Glauber dynamics of a lattice gas on the tetragonal lattice

Every site of the tetragonal lattice (each site has 4 in-plane bonds and 2 interlayer bonds) has a particle (●) or none (○). A configuration's weight has a factor 3/2 per in-plane bond with both ends occupied, 1/3 per interlayer bond with both ends occupied and 1/3 per particle. At rate 1 each site is redrawn given the rest. Bound the generator's least nonzero decay rate Δ, for all large periodic systems whose sides are multiples of 6 cells.

All bounds and ranges are rounded outwards (lower limits down, upper ones up). The percentage width comes from the printed bounds.

Dobrushin's bound. A one-site difference between two coupled copies heals at rate 1. It spreads to a neighbour no faster than its influence, the total variation by which it changes that neighbour's law. So Δ ≥ 1 − Σ influence. Throughout, outside neighbours are treated as independent, even if shared or adjacent, which only adds cases. A site's law, as one neighbour (the partner) changes, with one row for each value of its odds:
other neighbours | odds ●:○ without the partner | P(●) if the partner is ●, ○ | influence
in-plane bond (largest only):
in-plane ●●●, interlayer ●● | 1:8 | 3/19, 1/9 | 8/171
in-plane ●●●, interlayer ●○ | 3:8 | 9/25, 3/11 | 24/275
in-plane ●●●, interlayer ○○ | 9:8 | 27/43, 9/17 | 72/731
in-plane ●●○, interlayer ●○ | 1:4 | 3/11, 1/5 | 4/55
in-plane ●●○, interlayer ○○ | 3:4 | 9/17, 3/7 | 12/119
in-plane ●○○, interlayer ●○ | 1:6 | 1/5, 1/7 | 2/35
in-plane ●○○, interlayer ○○ | 1:2 | 3/7, 1/3 | 2/21
in-plane ○○○, interlayer ○○ | 1:3 | 1/3, 1/4 | 1/12
interlayer bond (largest only):
in-plane ●●●●, interlayer ● | 9:16 | 3/19, 9/25 | 96/475
in-plane ●●●●, interlayer ○ | 27:16 | 9/25, 27/43 | 288/1075
in-plane ●●●○, interlayer ● | 3:8 | 1/9, 3/11 | 16/99
in-plane ●●●○, interlayer ○ | 9:8 | 3/11, 9/17 | 48/187
in-plane ●●○○, interlayer ● | 1:4 | 1/13, 1/5 | 8/65
in-plane ●●○○, interlayer ○ | 3:4 | 1/5, 3/7 | 8/35
in-plane ●○○○, interlayer ○ | 1:2 | 1/7, 1/3 | 4/21
in-plane ○○○○, interlayer ○ | 1:3 | 1/10, 1/4 | 3/20
With the largest influences rounded up, 1 − (4·12/119 + 2·0.268) gives Δ ≥ 0.0606.

Pairs. Minus the generator is a sum H of projectors hₓ = 1 − (conditional average over site x), which commute unless adjacent, so H² ≥ H + Σ{h,h′} over bonds. Also {h,h′} ≥ −c(h + h′), with c the two sites' maximal correlation given the rest. The largest distinct values:
bond | their odds without each other | joint weights | c²
in-plane | 3:4, 3:4 | [[27,24], [24,32]] | 288²/(51·56·51·56) = 144/14161
interlayer | 27:16, 27:16 | [[243,432], [432,256]] | 124416²/(675·688·675·688) = 0.0718
So the largest c on each bond equals the largest influence, and this gains nothing on Dobrushin.

The coefficient of h may depend on the other sites, which h leaves alone. An exact check shows {h,h′} + ah + a′h′ ≥ 0 with these a, listed by the site's odds without its partner, for partner ●, ○:
interlayer bond: 9:16 → 0.318, 0.182; 27:16 → 0.353, 0.186; 3:8 → 0.353, 0.133; 9:8 → 0.372, 0.19; 1:4 → 0.303, 0.106; 3:4 → 0.415, 0.164; 1:6 → 0.238, 0.082; 1:9 → 0.178, 0.06; 1:2 → 0.387, 0.149; 1:3 → 0.338, 0.126
in-plane bond: 1:8 → 0.02, 0.053; 3:8 → 0.045, 0.111; 9:8 → 0.086, 0.167; 1:12 → −0.014, 0.084; 3:4 → 0.056, 0.148; 1:18 → −0.028, 0.092; 1:27 → −0.034, 0.09; 1:9 → −0.003, 0.08; 1:4 → 0.034, 0.087; 1:6 → 0.01, 0.083; 1:2 → 0.047, 0.13; 1:3 → 0.029, 0.116
Over its bonds, a site's a add up, for example, to 0.133 + 0.372 + 0.111 + 3·0.034 = 0.718 amid in-plane ●●●○, interlayer ●○; 0.106 + 0.415 + 2·0.087 + 2·0.01 = 0.715 amid in-plane ●●○○, interlayer ●○; 2·0.19 + 0.167 + 3·0.056 = 0.715 amid in-plane ●●●○, interlayer ○○; 2·0.164 + 2·0.148 + 2·0.047 = 0.718 amid in-plane ●●○○, interlayer ○○; 0.082 + 0.387 − 0.003 + 3·0.083 = 0.715 amid in-plane ●○○○, interlayer ●○; 2·0.149 + 3·0.13 + 0.029 = 0.717 amid in-plane ●○○○, interlayer ○○; 2·0.126 + 4·0.116 = 0.716 amid in-plane ○○○○, interlayer ○○. The largest possible sum is 0.718, so Δ ≥ 0.282.

Clusters. A semidefinite program shares the products in H² among the bonds and the connected sets of k sites, so that each set's Σb{h,h′} + Σah is ≥ 0 for every boundary. Then Δ ≥ 1 − Σa, summed over the sets that contain a site.
k | shapes | boundary cases | Δ ≥ (each a constant) | Δ ≥ (each a depends on the neighbours) | unknowns in the latter | seconds
2 | 2 | 133 | 0.0608 | 0.286 | 44 | 0.1
3 | 3 | 2070 | 0.109 | 0.311 | 213 | 9
Without the positive products of non-neighbours, k = 3 gives 0.294.

Upper bound. Δ ≤ ⟨H²⟩/⟨H⟩ for any test function. Take Σεₓuₓ, with u = 1, 0 on ●, ○ and ε changing sign across interlayer bonds only. With dₓ = hₓuₓ, the ratio is 1 + 2Σ_bonds Re(ε*ε′)⟨dd′⟩/Σ_sites |ε|²⟨d²⟩. Each average lies between its extremes over all boundary conditions of a surrounding patch:
patch | ⟨d²⟩ | ⟨dd′⟩ in-plane | ⟨dd′⟩ interlayer | Δ ≤
12 sites (0.06 s) | 0.104 to 0.225 | −0.0207 to −0.0046 | 0.0144 to 0.041 | 0.791
14 sites (0.1 s) | 0.109 to 0.222 | −0.0206 to −0.0051 | 0.0145 to 0.0401 | 0.778
20 sites (5 s) | 0.13 to 0.217 | −0.0201 to −0.0066 | 0.0161 to 0.0381 | 0.730
Per cell, the last is 1 + (−4·0.0066 − 2·0.0161)/(0.217). So 0.311 ≤ Δ ≤ 0.730, a width of 57% of the upper bound.